An exciton moving across a magnetic field

An electron and a hole with mass ratio m_h/m_e = 1.5 have pseudomomentum K = 0.8 across a field B = 0.2, which puts their guiding centres K/B = 4 apart. In units with reduced mass and Coulomb coupling 1, their relative motion has H = ½(p + A)² + 0.0048(x − 4)² + 0.0048y² − 1/r, with A = (−0.02y, 0.02x, 0). Enclose E, the lowest level with odd parity under z → −z, in the 3D continuum.

Bounds, including intermediate ones, are rounded outwards (lower ones down, upper ones up). Gaps and percentages come from the printed numbers.

Expanded, H = H₀ − 1/r with H₀ = ½p² + 0.005ρ² − 0.0384x + 0.02L_z + 0.0768, where ρ² = x² + y². Its normal modes have Ω⁴ − 0.0208Ω² + 9.216e-5 = 0, or Ω = 0.08 and 0.12, and motion along z is free. So its spectrum in the sector starts at E₀ = 0.1.

By the diamagnetic inequality in the half-space z > 0, 0.445(p + A)² − 1/r ≥ −0.125/0.89. The rest of H is at least 0.0325, so E ≥ −0.1080. Giving 0.39p² to the attraction puts its level n = 2 at −0.125/0.78. Then H₀ − 0.39p² has Ω⁴ − 0.0052Ω² + 3.240e-6 = 0, or Ω = 0.02690 and 0.06690; and a classical minimum of −0.01331, so it's at least 0.0335. Together, E ≥ −0.1268. From above, the trial function r e^(−λr) with nℓ, m = 2p, 0 has ⟨H⟩ = 0.5λ² − 0.5λ + 0.0768 + 0.015/λ², and λ = 0.62 gives E ≤ −0.0019.

To prove E ≥ ε, show that H − ε has no negative eigenvalue. For a share t of the kinetic energy, write H − ε = [t(p² + λ²)/2 − 1/r] + W. The bracket is diagonal in the Sturmians, which are Coulomb functions with the common exponent λ and ⟨1/r⟩ = 1. Its entries are tλn − 1, with n = radial nodes + ℓ + 1, so only the first few are negative. If W ≥ 0, then W ≥ WP(PWP)⁻¹PW for any projector P (Aronszajn), and with P on a few Sturmians that leaves a finite matrix. For one function φ, with w = ⟨s, Wφ⟩ on each Sturmian s, the determinant changes sign, so that one negative eigenvalue is lifted, if ⟨φ, Wφ⟩ + Σw²/(tλn − 1) < 0. Sturmians left out of a table have w = 0.

Take t = 0.55, λ = 0.7 and ε = −0.073. Then H₀ − 0.275p² has Ω⁴ − 0.0098Ω² + 1.681e-5 = 0, or Ω = 0.047082 and 0.087082; and a classical minimum of −0.0041210, so it's at least 0.062961. That is at least ε + tλ²/2 = 0.06175, so W ≥ 0. For the single Sturmian φ with nℓ, m = 2p, 0, which L_z annihilates,
  Wφ = [0.63/r − 0.0952 + 0.005ρ² − 0.0384x]φ.
The table has each operator's element between s and φ at λ = 1. By scaling, w is their sum with the weights −0.0952/0.7 = −0.136, 0.005/0.7³ ≈ 0.0145773 and −0.0384/0.7² ≈ −0.0783673, plus 0.63 for s = φ.
s (nℓ, m) | overlap | ρ² | x | w | tλn − 1 | w²/(tλn − 1)
2p, 0 | 2 | 6 | 0 | 0.4455 | −0.23 | −0.8629
3p, 0 | −1 | −9 | 0 | 0.004804 | 0.155 | 1.5e-4
3d, 1 | 0 | 0 | −3√2/2 | 0.1662 | 0.155 | 0.1782
3d, −1 | 0 | 0 | 3√2/2 | −0.1662 | 0.155 | 0.1782
4p, 0 | 0 | 9√10/5 | 0 | 0.08298 | 0.54 | 0.01275
4d, 1 | 0 | 0 | √3/2 | −0.06787 | 0.54 | 0.008530
4d, −1 | 0 | 0 | −√3/2 | 0.06787 | 0.54 | 0.008530
4f, 0 | 0 | −12√10/5 | 0 | −0.1106 | 0.54 | 0.02265
5p, 0 | 0 | −3√5/5 | 0 | −0.01956 | 0.925 | 4.1e-4
5f, 0 | 0 | 6√5/5 | 0 | 0.03912 | 0.925 | 0.0017
The last column and ⟨φ, Wφ⟩ = 0.4455 add up to −0.0063 < 0. That lifts the bracket's only negative entry, so E ≥ −0.073.

A mixture φ = Σ c·s does better, at t = 0.6, λ = 0.6 and ε = −0.055. Then H₀ − 0.3p² has Ω⁴ − 0.0088Ω² + 1.296e-5 = 0, or Ω = 0.0432456 and 0.0832456; and a classical minimum of −0.00512, so it's at least 0.058125. That covers ε + tλ²/2 = 0.053. With ⟨X⟩ for ⟨s, Xφ⟩ at λ = 0.6,
  w = ⟨s, Wφ⟩ = 0.24·n·c − 0.0482⟨1⟩ + 0.005⟨ρ²⟩ − 0.0384⟨x⟩ + 0.02⟨L_z⟩.
s (nℓ, m) | c | ⟨1⟩ | ⟨ρ²⟩ | ⟨x⟩ | ⟨L_z⟩ | w | tλn − 1 | w²/(tλn − 1)
2p, 0 | 5 | 16.67 | 138.9 | 11.79 | 0 | 1.838 | −0.28 | −12.07
3p, 0 | 0 | −8.33333 | −208.333 | −17.6777 | 0 | 0.03883 | 0.08 | 0.019
3d, 1 | −1 | −5.000000 | −111.1111 | −29.46278 | −5.000000 | −0.003185 | 0.08 | 1.3e-4
3d, −1 | 1 | 5.000 | 111.1 | 29.46 | −5.000 | −0.1968 | 0.08 | 0.4841
4p, 0 | 0 | 0 | 131.76 | 11.180 | 0 | 0.2295 | 0.44 | 0.1197
4d, 1 | 0 | 2.041 | 136.1 | 12.03 | 2.041 | 0.1610 | 0.44 | 0.059
4d, −1 | 0 | −2.04124 | −136.083 | −12.0281 | 2.04124 | −0.07932 | 0.44 | 0.014
4f, 2 | 0 | 0 | 0 | 13.61 | 0 | −0.5226 | 0.44 | 0.6207
4f, 0 | 0 | 0 | −175.7 | −14.91 | 0 | −0.3060 | 0.44 | 0.2128
4f, −2 | 0 | 0 | 0 | 13.61 | 0 | −0.5226 | 0.44 | 0.6207
5p, 0 | 0 | 0 | −31.056 | −2.6352 | 0 | −0.05409 | 0.8 | 0.0037
5d, 1 | 0 | 0 | −72.74 | 0 | 0 | −0.3637 | 0.8 | 0.1653
5d, −1 | 0 | 0 | 72.74 | 0 | 0 | 0.3637 | 0.8 | 0.1653
5f, 2 | 0 | 0 | 0 | −4.811 | 0 | 0.1847 | 0.8 | 0.043
5f, 0 | 0 | 0 | 62.11 | 5.270 | 0 | 0.1082 | 0.8 | 0.015
5f, −2 | 0 | 0 | 0 | −4.811 | 0 | 0.1847 | 0.8 | 0.043
5g, 1 | 0 | 0 | 74.24 | 0 | 0 | 0.3712 | 0.8 | 0.1722
5g, −1 | 0 | 0 | −74.24 | 0 | 0 | −0.3712 | 0.8 | 0.1722
6d, 1 | 0 | 0 | 14.848 | 0 | 0 | 0.07424 | 1.16 | 0.0048
6d, −1 | 0 | 0 | −14.848 | 0 | 0 | −0.07424 | 1.16 | 0.0048
6g, 1 | 0 | 0 | −23.48 | 0 | 0 | −0.1174 | 1.16 | 0.012
6g, −1 | 0 | 0 | 23.48 | 0 | 0 | 0.1174 | 1.16 | 0.012
Here Σ cw = 8.996 and the last column sums to −9.107. Their total is negative, so E ≥ −0.055.

Now P takes all Sturmians with n ≤ N. The upper bound is Rayleigh–Ritz's in the same shells, with its own λ, and both are checked in interval arithmetic.
N | functions | λ | t | lower | upper | gap/binding | seconds, given λ
2 | 1 | 0.7 | 0.55 | −0.073 | −0.001 | 0.51 | 0.01
3 | 4 | 0.65 | 0.54 | −0.0511 | −0.0337 | 0.12 | 0.01
4 | 10 | 0.65 | 0.52 | −0.0467 | −0.0386 | 0.057 | 0.02
6 | 35 | 0.8 | 0.37 | −0.04296 | −0.04206 | 0.0063 | 0.02
8 | 84 | 0.8 | 0.37 | −0.042525 | −0.042416 | 7.7e-4 | 0.04
11 | 220 | 0.8 | 0.37 | −0.0424647 | −0.0424575 | 5.1e-5 | 0.2
15 | 560 | 1 | 0.25 | −0.04246029 | −0.04246013 | 1.1e-6 | 1
The binding energy obeys 0.14246013 ≤ E₀ − E ≤ 0.14246029, and relative gaps use its lower end. The earlier lower bounds fall short of the best upper one by 46% (diamagnetic inequality), 59% (shared kinetic energy), 21% (one-function projection) and 8.8% (mixture).

Perturbation theory from −1/8 adds 0.1368 at first order, and −0.04224 (ℓ = 1), −0.1150 (ℓ = 2) and −0.02496 (ℓ = 3) at second order. Its total, −0.170, is below the best lower bound by 90% of the binding energy.

Keeping only the lowest angular momenta, at N = 11 and the same λ, with t searched afresh:
max ℓ | its weight in ψ at N = 15 (uncertified) | lower | upper
1 | 0.7662 | −0.077 | −0.004
2 | 0.1978 | −0.0507 | −0.0354
3 | 0.0239 | −0.0449 | −0.0398
4 | 0.0095 | −0.04314 | −0.04170
5 | 0.0018 | −0.04269 | −0.04220

The best Ritz function's moments (uncertified), with the first trial's in brackets, are ⟨1/r⟩ ≈ 0.241 (0.310), ⟨x²⟩ ≈ 8.49 (3.90), ⟨y²⟩ ≈ 3.55 (3.90), ⟨z²⟩ ≈ 18.8 (11.7), ⟨x⟩ ≈ 2.04 (0) and ⟨L_z⟩ ≈ −0.0871 (0).

Varying K/B, which leaves E₀ the same:
K/B | binding at least | at most
0.4 | 0.18471 | 0.18472
2.4 | 0.16875 | 0.16876
4 | 0.14246 | 0.14247
5.2 | 0.11934 | 0.11936

The sector's lowest level of H + gx is concave in g, and its slope is the mean ⟨x⟩. So the chords between lower bounds at ±g and E ≤ −0.04246013 enclose that mean.
g | lower at g | lower at −g | mean ≥ | ≤
0.01 | −0.02586627 | −0.06756942 | 1.65 | 2.52
0.001 | −0.04046656 | −0.04453812 | 1.993 | 2.078
0.0001 | −0.04225718 | −0.04266424 | 2.029 | 2.042
The exciton's velocity is dE/dK = 0.048·(4 − ⟨x⟩), so 0.09398 ≤ dE/dK ≤ 0.09461, against 0.192 without the field.